Particular solutions in a notched heptagon

The vertices are A(0, 0), B(7, 2), C(3, 5), D(8, 5), E(7, 7), F(2, 8) and G(0, 4), anticlockwise. Enclose the lowest eigenvalues of the continuum −∇² with hard walls.

Bounds are rounded outwards (lower ones down, upper ones up), and the relative error ε is rounded up.

In polar coordinates about a corner, with θ = 0 on the next side and continuous across the polygon, write [ν] = J_ν(0.937r) sin νθ. If ν is a multiple of 180°/angle, this vanishes on both adjacent sides. The sum u of the terms below solves −∇²u = 0.937²u exactly, and is fitted to be small on the walls. Every fit starts from an accurate finite-element estimate of the level.

corner | angle | terms | r, θ at (2, 3) | value there
A | 74.05° | 1.28[2.431] | 3.606, 40.4° | 0.5795
B | 52.82° | −1.07[3.408] | 5.099, 25.6° | −0.4460
C | 323.13° | 0.78[0.557] − 0.22[1.114] + 0.68[1.671] − 0.42[2.228] − 0.45[2.785] + 0.02[3.342] + 0.11[3.899] | 2.236, 243.4° | 0.6839
D | 63.43° | 1.17[2.838] | 6.325, 81.9° | −0.0726
E | 127.87° | −0.33[1.408] − 0.05[2.815] | 6.403, 50.0° | 0.1009
F | 105.26° | 0.16[1.710] − 1.08[3.420] | 5.000, 26.6° | −0.4484
G | 153.43° | 0.85[1.173] + 0.46[2.346] − 1.5[3.519] | 2.236, 63.4° | 0.6039

side | u at its midpoint, corner by corner | proved bound on its size along the side
AB | 0.183 − 0.171 + 0.088 − 0.086 + 0.021 = 0.035 | 0.049
BC | −0.012 − 0.415 − 0.066 + 0.175 + 0.334 = 0.016 | 0.061
CD | −0.3335 + 0.2692 − 0.1760 + 0.4521 − 0.2109 = 0.0009 | 0.040
DE | −0.001 − 0.161 − 0.135 + 0.179 + 0.147 = 0.029 | 0.031
EF | −0.247 + 0.338 + 0.163 + 0.507 − 0.747 = 0.014 | 0.022
FG | −0.0036 − 0.0069 + 0.0235 − 0.0583 + 0.0464 = 0.0011 | 0.020
GA | −0.080 − 0.017 + 0.288 − 0.027 − 0.145 = 0.019 | 0.022

On the disc of radius 2 about (2, 3), the angular mean of u is 1.001 J₀(0.937r), whose square integrates to 1.001²π×2²(J₀² + J₁²), with J₀ = 0.297 and J₁ = 0.582 at the rim. So ‖u‖ ≥ 2.31. Then ε = (wall maximum)√area/‖u‖ ≤ 0.061√37.5/2.31 ≤ 0.17, and Moler–Payne puts a level between 0.937²/(1 ± ε), in [0.75, 1.06]. It is λ₁, since finite elements prove λ₂ ≥ 1.56. Longer sums, with the wavenumber refitted, give:

terms | relative error ε | lower | upper | time
24 | 0.030 | 0.873 | 0.928 | 0.4 s
32 | 0.0051 | 0.8958 | 0.9051 | 0.4 s
40 | 0.00086 | 0.8997 | 0.9013 | 0.5 s
48 | 7.3×10⁻⁵ | 0.90041 | 0.90055 | 0.6 s

With one corner left out and all 40 terms placed at the others, ε is useless without C (ν = 0.557), 0.051 without G (ν = 1.173), 0.0030 without F (ν = 1.710), 0.0019 without A (ν = 2.431), 0.0011 without B (ν = 3.408), 0.00073 without E (ν = 1.408) and 0.00049 without D (ν = 2.838).

Higher levels are enclosed in the same way, and numbered by finite-element bounds on their neighbours.

level | the one before ≤ | the next ≥ | ε, 48 terms | enclosure
2 | 0.901 | 2.02 | 0.00028 | 1.60071 to 1.60161
3 | 1.61 | 2.19 | 0.00069 | 2.0494 to 2.0523
4 | 2.06 | 2.64 | 0.00063 | 2.2241 to 2.2270